Weighted Anderson clusters for the spin-½ Heisenberg cross-coupled ladder

Each cell n ∈ ℤ has spins aₙ and bₙ of length ½ (ħ = 1), and

H = Σₙ [aₙ·aₙ₊₁ + bₙ·bₙ₊₁ + aₙ·bₙ + 2 (aₙ·bₙ₊₁ + bₙ·aₙ₊₁)].

Bound the ground-state energy per cell, e, by sharing each coupling among its copies in a finite cluster, equally and then optimally.

Gaps come from the printed, rounded bounds.

If the translates of K add up to H, then e is at least K's lowest level. All bounds are verified and rounded outwards. On the consecutive sites a₁, b₁, a₂, b₂ (written a₁…b₂), equal shares give

K = a₁·a₂ + b₁·b₂ + (1/2) (a₁·b₁ + a₂·b₂) + 2 (a₁·b₂ + b₁·a₂).

For total spin 0, with a₁ + b₁ of length 0 or 1, the matrix is [[−3/4, √3/2], [√3/2, −11/4]]. The sectors of K begin at −(7 + 2√7)/4 ≈ −3.073 for total spin 0 (2 multiplets), −1.25 for 1 (3) and 1.75 for 2 (1). So e ≥ −3.073.

On a₁…a₃, equal shares give

K = (1/2) (a₁·a₂ + a₂·a₃ + a₁·b₁ + a₂·b₂) + b₁·b₂ + 2 a₁·b₂ + b₁·a₂ + b₂·a₃.

The sectors of K begin at −2.475 for total spin ½ (5 multiplets), −1.314 for 3/2 (4) and 1.75 for 5/2 (1). So e ≥ −2.475.

The lowest multiplet has ⟨a₁·a₂⟩ = −0.16 and ⟨a₂·a₃⟩ = −0.28; ⟨b₁·a₂⟩ = −0.65 and ⟨b₂·a₃⟩ = −0.26. To first order, moving part of a positive coupling to a copy with a higher mean raises the level. Optimizing and rounding gives

K = 0.6 a₁·a₂ + 0.4 a₂·a₃ + b₁·b₂ − 0.7 a₁·b₁ + 1.7 a₂·b₂ + 2 a₁·b₂ + 0.3 b₁·a₂ + 1.7 b₂·a₃.

The sectors of K begin at −2.3135 for total spin ½, −2.294 for 3/2 and 1.75 for 5/2. So e ≥ −2.314. This cluster's −2.312 in the table below uses the shares before rounding.

Matrix-product states of bond dimension χ give e ≤ −1.639 (χ = 2), −1.885 (χ = 4), −1.922 (χ = 8), −1.935 (χ = 16) and −1.936 (χ = 32 to 48). For 12 of the 21 clusters tried, picked by their results, the table has the lower bound with equal shares, that level's total spin, and the bound with optimized shares. A gap is the distance to −1.936 as a fraction of |e| ≈ 1.936.

cluster | spins | states | equal shares | total spin | gap | optimized | gap | time
a₁…b₂ | 4 | 16 | −3.073 | 0 | 59% | −3.073 | 59% | 0.01 s
a₁…a₃ | 5 | 32 | −2.475 | ½ | 28% | −2.312 | 19% | 0.01 s
a₁…b₃ | 6 | 64 | −2.129 | 1 | 10% | −2.117 | 9.3% | 0.01 s
a₁…a₄ | 7 | 128 | −2.189 | ½ | 13% | −2.116 | 9.3% | 0.03 s
a₁…b₄ | 8 | 256 | −2.243 | 0 | 16% | −2.116 | 9.3% | 0.07 s
a₁…a₅ | 9 | 512 | −2.138 | ½ | 10% | −2.046 | 5.7% | 0.2 s
a₁…b₅ | 10 | 1024 | −2.059 | 1 | 6.4% | −2.002 | 3.4% | 0.3 s
a₁…a₆ | 11 | 2048 | −2.090 | ½ | 8.0% | −2.002 | 3.4% | 1 s
a₁…b₆ | 12 | 4096 | −2.098 | 0 | 8.4% | −2.002 (unconverged) | 3.4% | 6 s
a₁…a₇ | 13 | 8192 | −2.067 | ½ | 6.8% | −1.986 | 2.6% | 4 s
b₁…b₇ | 13 | 8192 | −2.067 | ½ | 6.8% | −1.986 | 2.6% | 4 s
a₁…b₇ | 14 | 16384 | −2.025 | 1 | 4.6% | −1.969 | 1.7% | 11 s

So −1.969 ≤ e ≤ −1.936. The lower bound comes from the row a₁…b₇, whose shares are listed below. Optimized, a₁…b₅ already beats the −2.025 of 14 spins with equal shares. On a₁…a₆ optimizing gains 0.088. With the rest kept equal, reweighting aₙ·aₙ₊₁, bₙ·bₙ₊₁ and aₙ·bₙ alone recovers 30% of the unrounded gain; aₙ·bₙ₊₁ and bₙ·aₙ₊₁ alone, 46% (separate gains need not add up).

On a₁…b₇, the rounded shares below, listed from left to right, prove e ≥ −1.969. At the optimum, some state of the lowest level gives all copies of a term one mean. The means are uncertified.

term | copies' means at equal shares | new shares | common mean at the optimum | trial state
aₙ·aₙ₊₁ | −0.20, −0.21, −0.24, −0.24, −0.21, −0.20 | 0.07, 0.17, 0.26, 0.26, 0.17, 0.07 | −0.236 | −0.242
bₙ·bₙ₊₁ | −0.20, −0.21, −0.24, −0.24, −0.21, −0.20 | 0.07, 0.17, 0.26, 0.26, 0.17, 0.07 | −0.236 | −0.242
aₙ·bₙ | 0.18, 0.17, 0.21, 0.20, 0.21, 0.17, 0.18 | 0.1, 0.07, 0.21, 0.23, 0.21, 0.08, 0.1 | 0.201 | 0.207
aₙ·bₙ₊₁ | −0.56, −0.35, −0.43, −0.43, −0.35, −0.56 | 0.15, 0.35, 0.5, 0.5, 0.35, 0.15 | −0.424 | −0.415
bₙ·aₙ₊₁ | −0.56, −0.35, −0.43, −0.43, −0.35, −0.56 | 0.15, 0.35, 0.5, 0.5, 0.35, 0.15 | −0.424 | −0.415

Periodic rings have the uncertified energies per cell −2.0012 for 6 cells (below [−1.969, −1.936]), −1.8673 for 7 (above) and −1.9674 for 8 (inside).

With coupling J on aₙ·bₙ₊₁ and bₙ·aₙ₊₁, the cluster a₁…a₃ has these rounded best shares. The upper bounds use χ ≤ 16.

J | equal-share bound | shares of aₙ·aₙ₊₁ | aₙ·bₙ | bₙ·aₙ₊₁ | e ≥ | e ≤
0.5 | −1.259 | 0.5, 0.5 | 0.5, 0.5 | 0.5, 0 | −1.25 | −0.952
1 | −1.458 | 0.5, 0.5 | 1, 0 | 0.4, 0.6 | −1.444 | −1.151
3 | −3.616 | 0.5, 0.5 | −0.75, 1.75 | 0.25, 2.75 | −3.287 | −2.779
4 | −4.780 | 0.5, 0.5 | −0.75, 1.75 | 0.25, 3.75 | −4.277 | −3.639